Certified correlations of a spin-½ Heisenberg strip with three sites, one square and three pentagons per cell

Each cell n ∈ ℤ has spins aₙ, bₙ and cₙ of length ½ (ħ = 1), and

H = Σₙ [aₙ·bₙ + bₙ·aₙ₊₁ + aₙ·cₙ + cₙ·aₙ₊₂ + cₙ·cₙ₊₁].

Bound the mean of O = bₙ·cₙ, averaged over n, in every ground state, and then other correlations.

Bounds are rounded outwards (lower ones down, upper ones up). Widths come from the printed bounds.

The spectrum of O runs from −0.75 to 0.25. A matrix-product state of bond dimension χ = 48 has energy at most U = −1.525 per cell. A ground state of H is a trial state for H + tΣₙO, so if that operator's energy is at least L(t), then t⟨O⟩ ≥ L(t) − U.

For t = 2, that operator is the sum of the translates of

K = a₂·b₂ + b₂·a₃ + a₂·c₂ + c₁·a₃ + c₁·c₂ + 2 b₂·c₂.

The sectors of K begin at −(4 + √41)/4 ≈ −2.601 for total spin ½, −1.401 for 3/2 and 1.75 for 5/2. So ⟨O⟩ ≥ (−2.601 + 1.525)/2 ≥ −0.538.

Averaged over translations, any state's density matrix on the consecutive sites b₁, c₁, a₂, b₂, c₂, a₃, b₃, c₃, a₄, b₄, c₄ (written b₁…c₄) has equal marginals on its first and last eight spins. Minimizing the energy over all such matrices, at round values of t picked with hindsight from the optimization below, gives:

t | L(t) | ⟨O⟩
−2 | −1.892 | ≤ 0.184
−1 | −1.705 | ≤ 0.180
−0.5 | −1.631 | ≤ 0.212
0.2 | −1.5682 | ≥ −0.216
0.5 | −1.593 | ≥ −0.136
1 | −1.724 | ≥ −0.199

With t optimized for each side, and shown rounded, the interval closes as follows. Each row rests on separate certificates, which are not printed. At infinite t, H drops out, which leaves a bound on O alone, such as an end of its spectrum. Widths are fractions of the operator's spectral range.

best cluster tried of each length, by L(0) | L(0) | best t (lower, upper) | ⟨O⟩ | width | time
c₁…a₃ | −1.869 | 1.685, −∞ | −0.454 to 0.25 | 70% | 0.04 s
b₁…a₃ | −1.869 | 2.34, −∞ | −0.440 to 0.25 | 69% | 0.05 s
c₁…c₃ | −1.695 | 0.929, −3.58 | −0.293 to 0.230 | 52% | 0.07 s
b₁…c₃ | −1.656 | 0.669, −2.44 | −0.257 to 0.205 | 46% | 0.1 s
b₁…a₄ | −1.608 | 0.669, −1.63 | −0.204 to 0.191 | 40% | 0.2 s
c₁…c₄ | −1.592 | 0.46, −1.55 | −0.142 to 0.187 | 33% | 0.4 s
b₁…c₄ | −1.579 | 0.409, −1.26 | −0.126 to 0.178 | 30% | 2 s

Without any U, b₁…c₄ allows −0.75 to 0.25; with U = −1.011 (χ = 1), −0.538 to 0.25; with U = −1.25 (χ = 2), −0.427 to 0.25; with U = −1.466 (χ = 4), −0.249 to 0.213; with U = −1.509 (χ = 8), −0.163 to 0.190.

The same method bounds other means. The last two columns, from the density matrix that gives L(0) and from the trial state, are uncertified.

operator | spectral range | proved on b₁…c₄ | width | at L(0) | trial state
aₙ·bₙ | 1 | −0.599 to −0.100 | 50% | −0.340 | −0.363
aₙ·cₙ | 1 | −0.397 to −0.088 | 31% | −0.291 | −0.230
cₙ·cₙ₊₁ | 1 | −0.468 to −0.202 | 27% | −0.317 | −0.338
bₙ·cₙ | 1 | −0.126 to 0.178 | 30% | 0.075 | 0.052
cₙ·aₙ₊₁ | 1 | −0.062 to 0.164 | 23% | 0.062 | 0.066
aₙ·aₙ₊₁ | 1 | −0.062 to 0.192 | 25% | 0.082 | 0.096
bₙ·bₙ₊₁ | 1 | 0.034 to 0.249 | 22% | 0.219 | 0.195
aₙ·bₙ₊₁ | 1 | −0.317 to 0.007 | 32% | −0.172 | −0.139
bₙ·cₙ₊₁ | 1 | −0.131 to 0.179 | 31% | 0.075 | 0.054

The signs of ⟨bₙ·cₙ⟩, ⟨cₙ·aₙ₊₁⟩, ⟨aₙ·aₙ₊₁⟩, ⟨aₙ·bₙ₊₁⟩ and ⟨bₙ·cₙ₊₁⟩ stay open.